A two-dimensional donor with Rashba coupling

In effective atomic units, H = ½p² + ½(σ_xp_y − σ_yp_x) − 1/r, with Pauli matrices σ. Enclose E, the lowest level with J_z = L_z + σ_z/2 = 1/2, in the 2D continuum.

Bounds are rounded outwards (lower ones down, upper ones up), and each ε up to which W ≥ 0 is proved is rounded down. Gaps and percentages come from the printed numbers.

Without the attraction, H₀ has the lowest band ½p² − √((½p_y)² + (½p_x)²). Its minimum is at |p| = 0.5, where the energy is E₀ = −0.5²/2 = −0.125.

Absorbing the coupling into a matrix gauge field costs at most (0.25 + 0.25)/2, so the diamagnetic inequality gives E ≥ −2 − 0.25 = −2.25. Giving 0.395p² to the attraction puts its lowest level in this sector, n = 1/2, at −2/0.79. Then the band of H₀ − 0.395p² starts at −0.5²/0.42 = −25/42. Together, E ≥ −3.127. From above, the trial function e^(−λr) with n, m, spin = 1/2, 0, ↑ has ⟨H⟩ = 0.5λ² − 2λ, and λ = 2 gives E ≤ −2.

To prove E ≥ ε, show that H − ε has no negative eigenvalue. For a share t of the kinetic energy, write H − ε = [t(p² + λ²)/2 − 1/r] + W. The bracket is diagonal in the Sturmians, which are Coulomb functions with the common exponent λ and ⟨1/r⟩ = 1. Its entries are tλn − 1, with n = radial nodes + |m| + ½, so only the first few are negative. If W ≥ 0, then W ≥ WP(PWP)⁻¹PW for any projector P (Aronszajn), and with P on a few Sturmians that leaves a finite matrix. For one function φ, with w = ⟨s, Wφ⟩ on each Sturmian s, the determinant changes sign, so that one negative eigenvalue is lifted, if ⟨φ, Wφ⟩ + Σw²/(tλn − 1) < 0. Sturmians left out of a table have w = 0.

Take t = 0.738, λ = 2.2 and ε = −2.269. Then the band of H₀ − 0.369p² starts at −0.5²/0.524 = −125/262. That is at least ε + tλ²/2 = −0.48304, so W ≥ 0. For the single Sturmian φ with n, m, spin = 1/2, 0, ↑,
  Wφ = [0.2882/r − 0.151 + ½(σ_xp_y − σ_yp_x)]φ.
The table has each operator's element between s and φ at λ = 1. By scaling, w is their sum with the weights −0.151/2.2 ≈ −0.068636 and 0.5, plus 0.2882 for s = φ.
s (n, m, spin) | overlap | σ_xp_y − σ_yp_x | w | tλn − 1 | w²/(tλn − 1)
1/2, 0, ↑ | 1/2 | 0 | 0.2539 | −0.1882 | −0.3425
3/2, 0, ↑ | −1/2 | 0 | 0.03432 | 1.4354 | 8.2e-4
3/2, 1, ↓ | 0 | √2/2 | 0.3536 | 1.4354 | 0.08711
The last column and ⟨φ, Wφ⟩ = 0.2539 add up to −6.7e-4 < 0. That lifts the bracket's only negative entry, so E ≥ −2.269.

A mixture φ = Σ c·s does better, at t = 0.8, λ = 2 and ε = −2.25. Then the band of H₀ − 0.4p² starts at −0.5²/0.4 = −0.625. That covers ε + tλ²/2 = −0.65. With ⟨X⟩ for ⟨s, Xφ⟩ at λ = 2,
  w = ⟨s, Wφ⟩ = 0.4·n·c + 0.25⟨1⟩ + 0.5⟨σ_xp_y − σ_yp_x⟩.
s (n, m, spin) | c | ⟨1⟩ | ⟨σ_xp_y − σ_yp_x⟩ | w | tλn − 1 | w²/(tλn − 1)
1/2, 0, ↑ | 6 | 1.5000 | −0.70711 | 1.2214 | −0.2 | −7.4591
3/2, 0, ↑ | 0 | −1.5000 | 0 | −0.37500 | 1.4 | 0.10045
3/2, 1, ↓ | −1 | −0.75000 | 4.2426 | 1.3338 | 1.4 | 1.2707
5/2, 0, ↑ | 0 | 0 | 0.70711 | 0.35356 | 3 | 0.0417
5/2, 1, ↓ | 0 | 0.43301 | 0 | 0.10825 | 3 | 0.00391
Here Σ cw = 5.995 and the last column sums to −6.042. Their total is negative, so E ≥ −2.25.

Now P takes all Sturmians with n ≤ N. The upper bound is Rayleigh–Ritz's in the same shells, with its own λ, and both are checked in interval arithmetic.
N | functions | λ | t | lower | upper | gap/binding | seconds, given λ
1/2 | 1 | 2.1 | 0.775 | −2.267 | −2.00 | 0.13 | 0.009
3/2 | 3 | 2.1 | 0.769 | −2.24050 | −2.2367 | 0.0018 | 0.009
5/2 | 5 | 2.1 | 0.769 | −2.239918 | −2.239818 | 4.7e-5 | 0.009
9/2 | 9 | 2.1 | 0.76 | −2.239906193 | −2.239906161 | 1.5e-8 | 0.007
The binding energy obeys 2.114906161 ≤ E₀ − E ≤ 2.114906193, and relative gaps use its lower end. The earlier lower bounds fall short of the best upper one by 0.48% (diamagnetic inequality), 42% (shared kinetic energy), 1.4% (one-function projection) and 0.48% (mixture).

Perturbation theory from −2 adds −0.25 (|m| = 1) at second order. Its total, −2.2500, is below the best lower bound by 0.48% of the binding energy.

At N = 5/2 and λ = 2.1, a small t leaves more Sturmians with tλn < 1, and a large t makes W ≥ 0 fail sooner:
t | 1/(tλ) | W ≥ 0 is proved up to ε = | lower
0.08 | 5.95 | −0.313 | none found
0.2 | 2.38 | −0.598 | −2.2410
0.4 | 1.19 | −1.091 | −2.24009
0.769 | 0.619 | −2.237 | −2.239918
0.88 | 0.541 | −2.983 | −2.983

The best Ritz function's moments (uncertified), with the first trial's in brackets, are ⟨1/r⟩ ≈ 4.02 (4.00), ⟨r⟩ ≈ 0.496 (0.500), ⟨σ_xp_y − σ_yp_x⟩ ≈ −0.925 (0) and ⟨σ_z⟩ ≈ 0.849 (1.00). The weights of abs(m) = 0 and 1 are 0.9247 and 0.0753.

Other levels, bounded the same way:
sector | level | lower | upper | level − E ≥ | ≤
J_z = 3/2 | 1 | −0.5093 | −0.5092 | 1.7306 | 1.7308
J_z = 5/2 | 1 | −0.3355 | −0.3354 | 1.9044 | 1.9046

The sector's lowest level of H + g(σ_xp_y − σ_yp_x) is concave in g, and its slope is the mean ⟨σ_xp_y − σ_yp_x⟩. So the chords between lower bounds at ±g and E ≤ −2.239906161 enclose that mean.
g | lower at g | lower at −g | mean ≥ | ≤
0.1 | −2.340225639 | −2.155653041 | −1.01 | −0.84
0.01 | −2.249233088 | −2.230739914 | −0.933 | −0.916
0.002 | −2.241758758 | −2.238060052 | −0.9263 | −0.9230